LiH³⁺ at a bond length of 3, 4dδ state: a lower bound for an excited state, by cutting at its nodes

An electron moves around two fixed nuclei on the z axis: A, of charge 3, at z = −1.5, and B, of charge 1, at z = 1.5. Its distances are a from A and b from B. In atomic units, without the constant Coulomb energy between A and B,
  H = −∇²/2 + V, with V = −3/a − 1/b.
Use the prolate spheroidal coordinates λ = (a + b)/3 and μ = (a − b)/3, and let p = λ² − μ², so that λ ≥ 1, −1 ≤ μ ≤ 1 and V = 4μ/(3p) − 8λ/(3p). The eigenfunctions with angular momentum 2 about the axis can be taken to be (x + iy)² times a function of λ times a function of μ. E is the energy of the one with one node in λ and no nodes in μ, named here by its united-atom limit. Numerically, E ≈ −0.442628 (computed). The task is to prove E ≥ −0.443 without a basis set.

With the factor (x + iy)² taken out, 4.5p(H + 0.443) acts as the sum of
  L = −(λ² − 1)∂²/∂λ² − 6λ∂/∂λ + 1.9935λ² − 12λ and
  M = −(1 − μ²)∂²/∂μ² + 6μ∂/∂μ + 6μ − 1.9935μ².
Let F be L's eigenvalue with one node, and G be M's with no nodes. If −0.443 is replaced by a higher energy, F + G falls, because p > 0, and it vanishes at E. So the claim is that F + G ≥ 0. Numerically F ≈ 1.2102 and G ≈ −1.1946, so the two lower bounds can afford to lose 0.0156 between them.

To bound an eigenvalue with n nodes, cut the range at any n points. Vanishing there is n conditions, so by the min–max principle the eigenvalue is at least the lowest of the pieces' own lowest eigenvalues, for functions that vanish at the cuts. Nothing is lost if the cuts are at the true nodes. By Barta's inequality, a piece's lowest eigenvalue is at least the infimum of w = Lφ/φ, or Mφ/φ, for any smooth φ that is positive inside it. Take φ to be exp(−S) times a factor that vanishes at the cuts, with separate coefficients in S on each piece. Each round works on one variable, and first tries moving its cuts, if any are free to move. If there are none, or that wins back too little of the loss, it adds a term instead. The terms to try are drawn at random from a short list, with some constants sized from the computed mean of λ on its outermost piece. They are judged by the total over the pieces, since moving the cuts can share out a gain. Optimized values are only computed. The losses come from the printed numbers, as does the final percentage, which is rounded up.

A hydrogen-like 4d orbital with this energy has its radial node at r ≈ 3.187. At that distance from the axis in the midplane, λ = √(1 + 4r²/9), so first cut at λ = 2.3. With only λ in S, some piece has no bound (computed), so include ln(λ) too.
On 1 ≤ λ ≤ 2.3, with φ = (2.3 − λ) exp(−αλ − β ln(λ)),
  w = −β(λ² − 1)/λ² + 6β + (6α − 12)λ + 1.9935λ² − 2β(λ² − 1)/(λ(2.3 − λ)) − 2α(λ² − 1)/(2.3 − λ) + 6λ/(2.3 − λ) − (β/λ + α)²(λ² − 1).
The best choice is α ≈ 1.59 and β ≈ −0.049, for which inf w ≈ 3.9.
On λ ≥ 2.3, with φ = (λ − 2.3) exp(−αλ − β ln(λ)),
  w = −β(λ² − 1)/λ² + 6β + (6α − 12)λ + 1.9935λ² + 2β(λ² − 1)/(λ(λ − 2.3)) + 2α(λ² − 1)/(λ − 2.3) − 6λ/(λ − 2.3) − (β/λ + α)²(λ² − 1).
The best choice is α ≈ 1.18 and β ≈ 0.994, for which inf w ≈ −2.3.

μ needs no cut.
On −1 ≤ μ ≤ 1, with φ = exp(−αμ),
  w = −α²(1 − μ²) + (6 − 6α)μ − 1.9935μ².
The best choice is α ≈ 1.000, for which inf w ≈ −1.99.

Round 1. The bounds lose 3.5 on F and 0.80 on G, so work on F. The lowest piece is λ ≥ 2.3. A piece's level rises as it shrinks, so adjust the cut numerically, towards equal bounds. Rounded, the new cut is at λ = 2.629, and inf w on the pieces is 1.1955 and 1.1962.

Round 2. The bounds lose 0.015 on F and 0.80 on G, so work on G. The best S is about μ, for which w is −1.80, −1.25, −1.00, −1.16 and −1.64 at μ = −0.9, −0.5, 0, 0.4 and 0.8. Try another term in S:
  term | inf w
  1/(2 + μ) | −1.377
  ln(2 + μ) | −1.322
  μ⁶ | −1.472
Keep ln(2 + μ), so that S = αμ + β ln(2 + μ).

Round 3. The bounds lose 0.015 on F and 0.13 on G, so work on G. The best S is about 0.688μ + 0.6 ln(2 + μ), for which w is −0.74, −1.32, −1.13, −1.00 and −1.13 at μ = −0.9, −0.5, 0, 0.4 and 0.8. Try another term in S:
  term | inf w
  μ⁶ | −1.2851
  ln(1 + μ²) | −1.2499
  μ² | −1.2116
Keep μ², so that S = αμ + β ln(2 + μ) + γμ².

Round 4. The bounds lose 0.015 on F and 0.017 on G, so work on G. The best S is about 1.09932μ − 0.149 ln(2 + μ) − 0.09μ², for which w is −1.187, −1.205, −1.193, −1.148 and −1.157 at μ = −0.9, −0.5, 0, 0.4 and 0.8. Try another term in S:
  term | inf w
  ln(2 − μ) | −1.1956
  1/(2 + μ) | −1.1980
  μ⁴ | −1.1980
  μ³ | −1.1953
Keep μ³, so that S = αμ + β ln(2 + μ) + γμ² + δμ³.

Round 5. The bounds lose 0.015 on F and 0.0007 on G, so work on F. An attempt to move the cut gains little. The piece whose bound is furthest below its own computed level is λ ≥ 2.629, where the best S is about 1.40262λ − 0.18 ln(λ), for which w is 1.240, 1.210, 1.212, 1.834 and 6.036 at λ = 2.8, 3.7, 5.5, 9.9 and 18.7. Try another term in S:
  term | inf w on each piece
  λ² | 1.2061, 1.1962
  ln(5 + λ) | 1.2074, 1.2041
  1/(1 + λ) | 1.2072, 1.2052
  1/(5 + λ) | 1.2081, 1.2105
On the unbounded piece, λ² or λ³ would send w to −∞, so neither is ever used there, and the last entry in such a row is just the old bound.
Keep 1/(5 + λ), which has the highest total, so that S = αλ + β ln(λ) + γ/(5 + λ).

The bounds are now about 1.2081 and −1.1953, whose sum is safely positive. So it is enough to prove F ≥ 1.2 and G ≥ −1.2. On each piece, try subsets of the terms, and keep the fewest that leave room for rounding. Round their coefficients one at a time, optimizing the rest again. With these rounded coefficients, each piece's inequality is one for a polynomial on an interval, and is proved by Bernstein subdivision:
  1 ≤ λ ≤ 2.629: φ = (2.629 − λ) exp(−S) with S = 1.414λ − 0.076 ln(λ) + 3/(5 + λ) gives w ≥ 1.2
  λ ≥ 2.629: φ = (λ − 2.629) exp(−S) with S = 1.407λ − 0.1 ln(λ) + 2/(5 + λ) gives w ≥ 1.2
  −1 ≤ μ ≤ 1: φ = exp(−S) with S = 1.006μ + 0.05 ln(2 + μ) − 0.06μ² − 0.014μ³ gives w ≥ −1.2
Hence F + G ≥ 0, and E ≥ −0.443, which is within 0.085% of the computed E.